Grand potential of free fermions on the medial bow-tie lattice with two types of bond at T = 1

The infinite medial bow-tie lattice has sites A to E in each cell (r₁,r₂). With a bare letter meaning cell 0, the bonds of type 1 are the translates of A–B, A–C, A–D(0,−1), A–E(0,−1), B–C(−1,0), B–D, C–E and D–E(−1,0); those of type 2 are the translates of B–C and D–E. Spinless fermions hop with the one-particle matrix h, whose elements are −2 on type 1 and −1 on type 2, at zero chemical potential. With Boltzmann's constant 1, bound W = −T ln 2 − Ω, where Ω is the grand potential per site.

Bounds are rounded outwards (lower ones down, upper ones up), and the gaps between them come from the printed numbers. The factor by which the site weights grow is rounded up to a multiple of 1/2.

Over h's eigenvalues ε, Ω = ⟨ε⟩/2 − T⟨ln 2cosh(ε/2T)⟩. So W is the mean of g(x) = ln cosh((1/2)√x) over the spectrum of x = h². As a sum of T ln(1 + x/ν²) over Matsubara frequencies ν, g has derivatives of alternating sign. The absolute entries of h map the site weights (6, 5, 5, 5, 5) to (40, 37, 37, 37, 37), at most 15/2 times as much, so x ≤ 225/4.

Summing the squares in a row of hᵏ gives the diagonal of h²ᵏ.
At A, h²: 4×2² = 16; h⁴: 16² + 8×4² + 4×2² = 400; h⁶: 4×50² + 9×16² + 4×8² + 8×4² = 12688; h⁸: 400² + 4×172² + 4×168² + 4×106² + 4×36² + 12×32² + 8×24² + 4×8² = 458512.
At B, C, D and E, h²: 3×2² + 1² = 13; h⁴: 13² + 8² + 6×4² + 3×2² = 341; h⁶: 54² + 52² + 50² + 29² + 3×16² + 2×12² + 12×8² + 3×4² + 2² = 10837.

For k = 0, 1, …, the moments mₖ = ⟨xᵏ⟩ begin 1, 68/5, 1764/5, 56036/5, 1999044/5, 77355908/5, 3180514212/5, 27365142484. The means of (225/4 − x)xᵏ begin 853/20, 2061/5, 43189/5, 1152981/5, 35090317/5, 1170755613/5.

A Gauss, Radau or Lobatto rule replaces the spectrum by a few weighted nodes with the same moments up to order K, fixing none, one or both ends of x's range as nodes. The others are the roots of a polynomial that is orthogonal under the weight which vanishes at those ends. The rule integrates a Hermite interpolant of g, whose remainder has one sign, so rules with a node at 0 give lower bounds and the others upper bounds.
K = 1: Lobatto gives (853/1125) g(0) + (272/1125) g(225/4), so W ≥ 0.739.
   Gauss gives g(68/5), so W ≤ 1.176.
K = 2: Radau gives 0.4757 g(0) + 0.5243 g(441/17), so W ≥ 0.974.
   Radau gives 0.9155 g(8244/853) + 0.08447 g(225/4) ≈ 0.8285 + 0.2583, so W ≤ 1.087.
K = 3: Lobatto gives 0.4085 g(0) + 0.5573 g(20.96) + 0.03415 g(225/4) ≈ 0 + 0.895 + 0.104, so W ≥ 0.999.
   Gauss, from the roots of 1049x² − 40057x + 174688, gives 0.6952 g(5.021) + 0.30482 g(33.165) ≈ 0.3673 + 0.6674, so W ≤ 1.035.
K = 4: Radau, from the roots of 5459x² − 289746x + 3017815, gives 0.3324 g(0) + 0.5010 g(14.23) + 0.1666 g(38.85) ≈ 0 + 0.609 + 0.404, so W ≥ 1.013.
   Radau, from the roots of x² − 31.610x + 102.98, gives 0.6113 g(3.688) + 0.37131 g(27.922) + 0.01738 g(225/4) ≈ 0.247 + 0.726 + 0.053, so W ≤ 1.026.

Gaps are relative to the last row's midpoint, W ≈ 1.02, and some odd K are skipped.
K | W ≥ | W ≤ | gap/W
5 | 1.0163 | 1.0211 | 0.47%
6 | 1.0181 | 1.0199 | 0.18%
7 | 1.01846 | 1.01908 | 0.061%
8 | 1.01866 | 1.01891 | 0.025%
10 | 1.018757 | 1.018793 | 0.0035%
12 | 1.0187722 | 1.0187779 | 0.00056%
14 | 1.01877440 | 1.01877531 | 8.9×10⁻⁵%
These rules and 20 exact moments took 0.2 s. The high-temperature series begins 17/10 − 147/80 + 14009/3600 − 943993/89600 ≈ −6.782, with growing terms. At K = 8, knowing only x ≤ 225/2 gives W ≤ 1.01900, and having no ceiling W ≤ 1.01908, which multiply the gap by 1.4 and 1.7.

Now reverse the hopping's sign on the bond D–E and its translates.
At A, h²: 4×2² = 16; h⁴: 16² + 8×4² + 4×2² = 400; h⁶: 4×50² + 8×16² + 8×4² = 12176.
At B, C, D and E, h²: 3×2² + 1² = 13; h⁴: 13² + 8² + 5×4² + 3×2² = 325; h⁶: 52² + 2×50² + 21² + 3×16² + 9×8² + 5×4² + 2² = 9573.
The moments become 1, 68/5, 340, 50468/5, 1646404/5, 56968708/5, …, first differing at m₂. With the same K for both models, it takes K = 5 to prove that this lowers Ω, by W ≥ 1.0214 against the old bound, W ≤ 1.0211.